Lower bounds from smaller clusters, for charges (+4, −1, −1, −1) of masses (∞, 5, 1, 1)

Four point charges move in continuous three-dimensional space, with H = Σ pᵢ²/2mᵢ + Σᵢ<ⱼ qᵢqⱼ/rᵢⱼ and ħ = 1. Particles 1 to 4 have charges +4, −1, −1, −1 and masses ∞, 5, 1, 1. E is the bottom of the spectrum, with identical particles symmetric in space. Labels such as 12 name groups of particles. Bound E by splitting H.

Bounds are rounded outwards (lower ones down, upper ones up). Gaps, and percentages of them, come from the printed numbers.

If H is split into pieces, E is at least the sum of their ground energies. An attraction −g/r with kinetic energy νk²/2, where the momentum k is conjugate to the separation, has the ground energy −g²/(2ν). An isolated pair has ν = 1/mᵢ + 1/mⱼ:
attracting pairs | g | ν | energy alone
12 | 4 | 0.2 | −40
13, 14 | 4 | 1 | −8

Drop the repulsions (23, 24, 34) and divide each particle's kinetic energy equally among its attractions. Rounded down, the pairs get ν₁₂ = 0.2; ν₁₃ = ν₁₄ = 1, so E ≥ −½[16/0.2 + 2 × 16/1] = −56.00. Letting each k mix in the other particles' momenta was found to gain under 2%.

A triple can also keep part of a repulsion. Each takes a positive part of the kinetic form, which fixes its three ν (rounded here, with their shares of the isolated values; the rest of each is spent in triples that lack that pair). Its energy is at least inf (hφ)/φ for its Hamiltonian h and any φ > 0 (Barta). Here log φ is a polynomial of 255 terms in compactified distances, and Bernstein expansions verify the infimum. With optimized shares:
123 (and likewise 124): potential −2/r₁₂ − 1.92/r₁₃ + 1/r₂₃, with ν₁₂ = 0.10000 (50%), ν₁₃ = 0.36322 (36%), ν₂₃ = 0.45051 (38%). Its pair 12 alone would have −20.00, and the triple is above −21.295.
134: potential −2.08/r₁₃ − 2.08/r₁₄ + 1/r₃₄, with ν₁₃ = 0.6359 (64%), ν₁₄ = 0.6359 (64%), ν₃₄ = 1.2137 (61%). Its pair 13 alone would have −3.402, and the triple is above −5.002.
So E ≥ −2 × 21.295 − 5.002 ≥ −47.60.

From above, 200 correlated Gaussians give E ≤ −47.46, in ball arithmetic. Relative to that energy:
pieces | E ≥ | gap | seconds
pairs, equal shares | −56.00 | 18% | –
triples | −47.60 | 0.29% | 34
Thus −47.60 ≤ E ≤ −47.46, from the row for triples. Triples close 98% of the gap that pairs leave.

The rest is uncertified. The triples' own trial energies add up to −47.49, so up to about 79% of their gap comes from bounding them, and the rest from the splitting. With the repulsions dropped, the best triples would give about −56.0. In the Gaussian state the repulsion is 5.34 (23, 24) and 1.61 (34), or 81% of the pairs' gap of 8.54. Each triple's mean in that state exceeds its bound. The last column is the loss, relative to |E|, of the best splitting without that triple and its copies.
triple | mean | excess, over all copies | loss without it
123 (×2) | −21.242 | 0.106 | 13%
134 | −4.977 | 0.025 | 3.6%

The relaxations' optimal ⟨1/r⟩, beside the Gaussian state's:
pairs | coupling | triples' optimum | Gaussians
12 | −4 | 20 | 19.9
13, 14 | −4 | 2.8 | 2.77
23, 24 | +1 | 2.7 | 2.67
34 | +1 | 1.6 | 1.61